The first gap of a non-separable two-dimensional optical lattice, without searching the zone

An atom in the infinite continuum has H = −(∂x² + ∂y²) + V, of period 2π in each coordinate, with

V = −2.5 C₁ − 2.5 C₂ − 0.8 C₃ + C₄ + 0.3 C₅
C₁ = cos x
C₂ = cos y
C₃ = cos 2y
C₄ = cos x cos 2y
C₅ = cos 3x cos y

All quantities are dimensionless, and Eₙ(k) is the nth Bloch level. Bound Δ = min E₂(k) − max E₁(k).

Bounds are rounded outwards (lower ones down, upper ones up). Percentages and bounds on Δ come from the printed numbers.

First compare with separable potentials. For factors in [−1, 1], a product falls short of 1 by at most the sum of their shortfalls, and is at most the mean of their squares. Both bounds are exact at the origin:

−1 + cos x + cos 2y ≤ C₄ ≤ 1/2 + (1/4) cos 2x + (1/4) cos 4y
−1 + cos 3x + cos y ≤ C₅ ≤ 1/2 + (1/4) cos 6x + (1/4) cos 2y
V ≥ V₋ = −1.3 − 1.5 cos x + 0.3 cos 3x − 2.2 cos y + 0.2 cos 2y
V ≤ V₊ = 0.65 − 2.5 cos x + 0.25 cos 2x + 0.075 cos 6x − 2.5 cos y − 0.725 cos 2y + 0.25 cos 4y

Their bands are sums of one-dimensional bands, whose edges are periodic or antiperiodic levels. Leaving out the constants:

axis | V₋: band 1 starts above | V₋: band 2 starts above | V₊: band 1 ends below
x | −0.698 | 0.578 | −1.360
y | −1.156 | 0.463 | −1.740

So E₁ ≤ 0.65 − 1.36 − 1.74 = −2.45 and, exciting along x, E₂ ≥ −1.3 + 0.578 − 1.156 = −1.878. That proves Δ ≥ 0.572.

Next put walls at x, y = ±π. Every Bloch state is allowed by free (Neumann) walls, and every state within hard (Dirichlet) walls obeys any Bloch condition. So at all k, E₂ is at least the second free level N₂, and E₁ at most the first hard level D₁. The box's states separate by parity. Term by term V ≥ −(2.5×1 + 2.5×1 + 0.8×1 + 1×1 + 0.3×1) = −7.1, and subdividing the cell proves V ≥ v = −4.61.

The factor cosⁿ(x/2) vanishes on the walls, and has ⟨−∂x²⟩ = n²/(8n − 4) and ⟨cos hx⟩ = n!²/[(n − h)!(n + h)!]. The product with n = 3 and 4 has kinetic energy 9/20 + 4/7, and ⟨C₁⟩ = 3/4, ⟨C₂⟩ = 4/5, ⟨C₃⟩ = 2/5, ⟨C₄⟩ = 3/10 and ⟨C₅⟩ = 1/25. So D₁ ≤ −2.861, which with the bound from V₋ gives Δ ≥ 0.983.

N₂ is the least of the second all-even free level and the other parities' lowest ones.

In large bases of sines and cosines, Ritz's method and a Schur complement, with V ≥ −4.61 on the omitted functions, give:

walls | first function | its energy | lowest level | second level
free | 1 | 0 | [−2.902, −2.901] | [−0.077, −0.076]
free | sin(y/2) | 1.5 | [−0.973, −0.972] | –
free | sin(x/2) | 1.5 | [−1.28838, −1.28837] | –
free | sin(x/2) sin(y/2) | 3 | [1.058, 1.059] | –
hard | cos(x/2) cos(y/2) | −2 | [−2.89397, −2.89396] | –

So N₂ ≥ −1.28838, from the sin(x/2) level, D₁ ≤ −2.89396, and Δ ≥ 1.60558. Conversely, E₂ ≤ −1.28837 at k = (1/2, 0) and E₁ ≥ −2.89397 at (1/2, 1/2), so Δ ≤ 1.60560. Reflected in the walls, a box's states are Bloch states, and here the walls lose nothing within the precision. Smaller bases, with at least one function for each level, fall short of that upper bound on Δ as follows.

kinetic energy up to | free functions | N₂ ≥ | D₁ ≤ | Δ ≥ | relative shortfall | time
1 | 6 | −4.07 | −1.99 | −2.08 | 230% | 9 ms
2.5 | 13 | −2.77 | −2.81 | 0.04 | 98% | 19 ms
5 | 22 | −1.53 | −2.85 | 1.32 | 18% | 9 ms
10 | 39 | −1.2930 | −2.8918 | 1.5988 | 0.42% | 23 ms
20 | 71 | −1.28843 | −2.89385 | 1.60542 | 0.011% | 14 ms
40 | 139 | −1.28838 | −2.89396 | 1.60558 | 0.0012% | 29 ms

Moving one pair of walls to 0 and 2π gives N₂ ≥ −2.897 and D₁ ≤ −1.287 for x; N₂ ≥ −2.9 and D₁ ≤ −0.97 for y. Each of these fails to separate the bands.